Charge transfer with three strictly correlated electrons on 7 sites of a body-centred cubic lattice

A finite lattice model has three electrons, at most one per site. With coordinates in units of 1/√3, the sites are A (2,0,0), B (1,1,1), C (0,2,2), D (2,2,2), E (2,4,2), F (1,1,3), G (1,3,3). The Coulomb pair energy 60/r is rounded to w = 60, 52, 37, 31, 30, 24, 23 at squared distances r² = 1, 4/3, 8/3, 11/3, 4, 19/3, 20/3. For 0 ≤ x ≤ 0.8 the mean occupations are ρ = A 0.3, B 0.3, C 0.3, D 0.4, E 1 − x, F 0.2 + x, G 0.5. A plan is a mixture of configurations (lists of occupied sites) with these means, and V(x) is the least mean repulsion of any plan.

The pair energies are
   B  C  D  E  F  G
A 60 30 37 23 31 24
B    60 60 31 52 37
C       52 37 60 60
D          52 60 60
E             31 60
F                52

Lower bounds. For a potential u on the sites, let c be the least of repulsion minus summed u over the 35 configurations. Averaging over a plan gives V(x) ≥ c + Σ u_i ρ_i(x), a line of slope u_F − u_E. Each u below is optimal at the stated x, and a configuration that attains c is in brackets.
1. At x = 0, u = (0, 21, 34, 58, 44, 36, 58) has c = 121 − 116 = 5 (ADG) and Σuρ = 119.9 − 8x, so V ≥ 124.9 − 8x.
2. At x = 0.8, u = (0, 34, 48, 63, 19, 53, 46) has c = 119 − 111 = 8 (ACD) and Σuρ = 102.4 + 34x, so V ≥ 110.4 + 34x.
3. Lines 1 and 2 cross at x ≈ 0.35, where u = (0, 34, 47, 63, 36, 49, 63) has c = 121 − 126 = −5 (ADG) and Σuρ = 126.8 + 13x, so V ≥ 121.8 + 13x.
4. Lines 1 and 3 cross at x ≈ 0.15, where u = (0, 29, 42, 58, 36, 44, 58) has c = 121 − 116 = 5 (ADG) and Σuρ = 118.3 + 8x, so V ≥ 123.3 + 8x.
5. Lines 2 and 3 cross at x ≈ 0.54, where u = (0, 34, 48, 63, 22, 50, 49) has c = 119 − 111 = 8 (ACD) and Σuρ = 106.3 + 28x, so V ≥ 114.3 + 28x.
6. Lines 2 and 5 cross at x = 0.65, where u = (0, 34, 50, 65, 21, 53, 50) has c = 119 − 115 = 4 (ACD) and Σuρ = 107.8 + 32x, so V ≥ 111.8 + 32x.
7. Lines 5 and 6 cross at x ≈ 0.63, where u = (0, 34, 50, 65, 22, 52, 51) has c = 119 − 115 = 4 (ACD) and Σuρ = 109.1 + 30x, so V ≥ 113.1 + 30x.

Upper bounds. At both ends, and wherever the highest line changes, a plan attains it:
x = 0: 0.3 BEG + 0.3 CDE + 0.2 AEG + 0.1 AEF + 0.1 DEF costs 0.3·128 + 0.3·141 + 0.2·107 + 0.1·85 + 0.1·143 = 124.9.
Lines 1 and 4, x = 1.6/16 = 0.1: 0.3 BEG + 0.3 CDE + 0.2 AEF + 0.1 ADG + 0.1 EFG costs 0.3·128 + 0.3·141 + 0.2·85 + 0.1·121 + 0.1·143 = 124.1.
Lines 4 and 3, x = 1.5/5 = 0.3: 0.3 CDE + 0.2 AFG + 0.2 BEF + 0.1 ADG + 0.1 BEG + 0.1 EFG costs 0.3·141 + 0.2·107 + 0.2·114 + 0.1·121 + 0.1·128 + 0.1·143 = 125.7.
Lines 3 and 5, x = 7.5/15 = 0.5: 0.3 AFG + 0.3 CDE + 0.2 BFG + 0.1 BEF + 0.1 DEF costs 0.3·107 + 0.3·141 + 0.2·141 + 0.1·114 + 0.1·143 = 128.3.
Lines 5 and 7, x = 1.2/2 = 0.6: 0.3 BFG + 0.2 AFG + 0.2 DEF + 0.1 ACD + 0.1 CDE + 0.1 CEF costs 0.3·141 + 0.2·107 + 0.2·143 + 0.1·119 + 0.1·141 + 0.1·128 = 131.1.
Lines 7 and 6, x = 1.3/2 = 0.65: 0.3 BFG + 0.2 DEF + 0.15 ACD + 0.15 AFG + 0.15 CEF + 0.05 DFG costs 0.3·141 + 0.2·143 + 0.15·119 + 0.15·107 + 0.15·128 + 0.05·172 = 132.6.
Lines 6 and 2, x = 1.4/2 = 0.7: 0.3 BFG + 0.2 AFG + 0.2 DEF + 0.1 ACD + 0.1 CDF + 0.1 CEF costs 0.3·141 + 0.2·107 + 0.2·143 + 0.1·119 + 0.1·172 + 0.1·128 = 134.2.
x = 0.8: 0.3 AFG + 0.3 CDF + 0.2 BFG + 0.1 BEF + 0.1 DEF costs 0.3·107 + 0.3·172 + 0.2·141 + 0.1·114 + 0.1·143 = 137.6.
Mixing neighbouring plans attains it in between, so V is exact throughout. Its greatest sag below its end-to-end chord is 4.54, and relative to that the largest gap was 91% with 2 lines, 17% with 3, 14% with 4, 2.2% with 5 and 1.1% with 6.

At a kink two potentials are optimal, so their difference stops a combination of counts n from fluctuating:
x | slope | in every optimal plan
0.1 | −8 → 8 | n(BCF) − n(E) = 0
0.3 | 8 → 13 | n(AE) = 1
0.5 | 13 → 28 | n(CF) − 14n(EG) = −13
0.6 | 28 → 30 | n(ABE) = 1
0.65 | 30 → 32 | n(F) − n(EG) = 0
0.7 | 32 → 34 | n(ABF) − n(G) = 1
For any bias b between −8 and 8, V(x) − bx is least at x = 0.1.